Ground-state bootstrap of an anharmonic well in a magnetic field

A spinless particle of unit mass and charge moves in ℝ³, with ħ = 1, in a uniform field B = 2 along z. H = ½(p − A)² + V, with A = ½B(−y, x, 0) and
  V = 2(x² + y² + z²) + 0.1(x² + y² + z²)² + 3(x²y² + x²z² + y²z²) + 3xyz.
Bound the ground energy E₀ on both sides.

Bounds, including those on V and trial energies, are rounded outwards (lower ones down, upper ones up). Widths and growth factors come from the printed numbers, and keep two significant digits.

Expanded,
  H = 0.5p_x² + 0.5p_y² + 0.5p_z² − xp_y + yp_x + 0.1x⁴ + 3.2x²y² + 3.2x²z² + 0.1y⁴ + 3.2y²z² + 0.1z⁴ + 3xyz + 2.5x² + 2.5y² + 2z².
Means are averaged over the symmetries (x, y) → (−x, −y); (y, z) → (−y, −z) with complex conjugation; (x, y, z) → (y, −x, −z). The equations of motion are
  i[H, x] = p_x + y
  i[H, y] = p_y − x
  i[H, z] = p_z
  i[H, p_x] = p_y − 0.4x³ − 6.4xy² − 6.4xz² − 3yz − 5x
  i[H, p_y] = −p_x − 6.4x²y − 0.4y³ − 6.4yz² − 3xz − 5y
  i[H, p_z] = −6.4x²z − 6.4y²z − 0.4z³ − 3xy − 4z
and stationarity gives
  O = xp_x: ⟨p_x²⟩ + ⟨xp_y⟩ + ⟨yp_x⟩ − 0.4⟨x⁴⟩ − 6.4⟨x²y²⟩ − 6.4⟨x²z²⟩ − 3⟨xyz⟩ − 5⟨x²⟩ = 0
  O = yp_y: ⟨p_y²⟩ − ⟨xp_y⟩ − ⟨yp_x⟩ − 6.4⟨x²y²⟩ − 0.4⟨y⁴⟩ − 6.4⟨y²z²⟩ − 3⟨xyz⟩ − 5⟨y²⟩ = 0
  O = zp_z: ⟨p_z²⟩ − 6.4⟨x²z²⟩ − 6.4⟨y²z²⟩ − 0.4⟨z⁴⟩ − 3⟨xyz⟩ − 4⟨z²⟩ = 0
No operator lowers the ground energy, so ⟨O†[H, O]⟩ ≥ 0:
  O = x − iy: −⟨xp_y⟩ + ⟨yp_x⟩ + ⟨x²⟩ + ⟨y²⟩ + 1 ≥ 0
  O = p_x + ip_y: −⟨p_x²⟩ − ⟨p_y²⟩ + 0.4⟨x³p_y⟩ − 6.4⟨x²yp_x⟩ + 6.4⟨xy²p_y⟩ + 6.4⟨xz²p_y⟩ − 0.4⟨y³p_x⟩ − 6.4⟨yz²p_x⟩ − 3⟨xzp_x⟩ + 3⟨yzp_y⟩ + 5⟨xp_y⟩ − 5⟨yp_x⟩ + 3.8⟨x²⟩ + 3.8⟨y²⟩ + 6.4⟨z²⟩ + 5 ≥ 0
  O = p_x − ip_y: ⟨p_x²⟩ + ⟨p_y²⟩ − 0.4⟨x³p_y⟩ + 6.4⟨x²yp_x⟩ − 6.4⟨xy²p_y⟩ − 6.4⟨xz²p_y⟩ + 0.4⟨y³p_x⟩ + 6.4⟨yz²p_x⟩ + 3⟨xzp_x⟩ − 3⟨yzp_y⟩ − 5⟨xp_y⟩ + 5⟨yp_x⟩ + 3.8⟨x²⟩ + 3.8⟨y²⟩ + 6.4⟨z²⟩ + 5 ≥ 0
  O = p_x − ix: −⟨p_x²⟩ + ⟨xp_y⟩ − ⟨yp_x⟩ − 0.4⟨x⁴⟩ − 6.4⟨x²y²⟩ − 6.4⟨x²z²⟩ − 3⟨xyz⟩ − 4.4⟨x²⟩ + 3.2⟨y²⟩ + 3.2⟨z²⟩ + 3 ≥ 0
  O = p_z − iz: −⟨p_z²⟩ − 6.4⟨x²z²⟩ − 6.4⟨y²z²⟩ − 0.4⟨z⁴⟩ − 3⟨xyz⟩ + 3.2⟨x²⟩ + 3.2⟨y²⟩ − 3.4⟨z²⟩ + 2.5 ≥ 0
Products of x and p are Weyl-ordered.

The lowest Landau level and V ≥ −0.001, which a sum of squares proves, give E₀ ≥ 0.999. With mixed moments, H equals 3.24 + Σ v†Gv, where the positive pivots of G's Gaussian elimination show that it is a sum of squares:
  v = (z², y², x², 1), G = [0.1, 0.09, 0.09, −0.0632; 0.09, 0.1, 0.0885, −0.065; 0.09, 0.0885, 0.1, −0.065; −0.0632, −0.065, −0.065, 0.07], pivots ≈ 0.10, 0.019, 0.016, 0.025
    v†Gv = 0.1x⁴ + 0.177x²y² + 0.18x²z² + 0.1y⁴ + 0.18y²z² + 0.1z⁴ − 0.13x² − 0.13y² − 0.1264z² + 0.07
  v = (p_z, ixy, iz), G = [0.5, −0.242, −1.03; −0.242, 3.023, 0.5; −1.03, 0.5, 2.1264], pivots ≈ 0.50, 2.9, 0.0046
    v†Gv = 0.5p_z² + 3.023x²y² + xyz + 2.1264z² − 1.03
  v = (p_y, ip_x, yz, ixz, iy, x), G = [0.5, −0.218, 0, −0.218, −1.14, −0.5; −0.218, 0.5, 0.218, 0, 0.5, 1.14; 0, 0.218, 3.02, −0.05, 0.001, 0.5; −0.218, 0, −0.05, 3.02, 0.5, 0.001; −1.14, 0.5, 0.001, 0.5, 2.63, 1.15; −0.5, 1.14, 0.5, 0.001, 1.15, 2.63], pivots ≈ 0.50, 0.40, 2.9, 2.9, 0.031, 0.030
    v†Gv = 0.5p_x² + 0.5p_y² − xp_y + yp_x + 3.02x²z² + 3.02y²z² + 2xyz + 2.63x² + 2.63y² − 2.28
So E₀ ≥ 3.24.

By themselves, squares O†O with O above weight 2 add nothing, since their leading terms can't cancel. They count in the rows that impose both ⟨O†O⟩ ≥ 0 and ⟨O†[H, O]⟩ ≥ 0. The weights are 1 for x, y and z and 2 for each momentum. The table has the least and greatest ⟨H⟩ that the constraints allow, for all O up to a weight, from exactly checked semidefinite duals. The width between them is relative to E₀ − min V ≈ 3.66.

constraints | free moments | lower | upper | width | seconds
squares only | 12 | 3.28 | none | — | 0.03
both, weight 2 | 13 | 3.28 | 4.49 | 0.33 | 0.05
both, weight 3 | 34 | 3.6592 | 3.682 | 0.0062 | 0.2
both, weight 4 | 70 | 3.661072 | 3.66123 | 4.3×10⁻⁵ | 2
both, weight 5 | 138 | 3.66108441 | 3.66108467 | 7.1×10⁻⁸ | 20

A trial state with 24 oscillator states a mode gives E₀ ≤ 3.66108445. With constraints left out at weight 3, each bound's distance from the opposite end of the best interval, [3.66108441, 3.66108445], grows by the factor in brackets:

restriction | lower | upper
momenta appear in no product | 3.6521 (×4.8) | 4.18 (×25)
no O above weight 2 mixes variables | 3.31 (×190) | 4.38 (×34)
⟨O†[H, O]⟩ ≥ 0 only to weight 2, stationarity kept | 3.28 (×200) | 4.49 (×40)
⟨O†O⟩ only to weight 2 | 3.28 (×200) | 4.46 (×38)

With ⟨H⟩ at most the trial state's energy, the constraints bound other means, beside uncertified values.

mean of | certified at weight 3 | an optimum with squares only
L = xp_y − yp_x | [0.0008, 0.0033] | 0 within 10⁻⁴
x² + y² | [0.3673, 0.3696] | 0.44
(x² + y²)² | [0.265, 0.278] | 0.30

The trial states (x + iy)ᵐ exp(−(x² + y²)/4v − z²/0.76) have energies
  m = 0: 0.25/v + 1992577/1900000 + 6.216v + 3.8v² ≤ 3.680 at v = 0.18
  m = 1: 0.5/v + 92577/1900000 + 12.432v + 11.4v² ≤ 5.433 at v = 0.17
At B = 0, weight 3 and a trial state put the ground energy in [3.4693, 3.4717], so the diamagnetic shift is in [0.18938, 0.19179]. In other fields, at weight 3:

B | E₀ | ⟨xp_y − yp_x⟩
1 | [3.518, 3.543] | [−0.0022, 0.0066]
3 | [3.880, 3.900] | [0.0001, 0.011]
4 | [4.165, 4.183] | [0.0005, 0.012]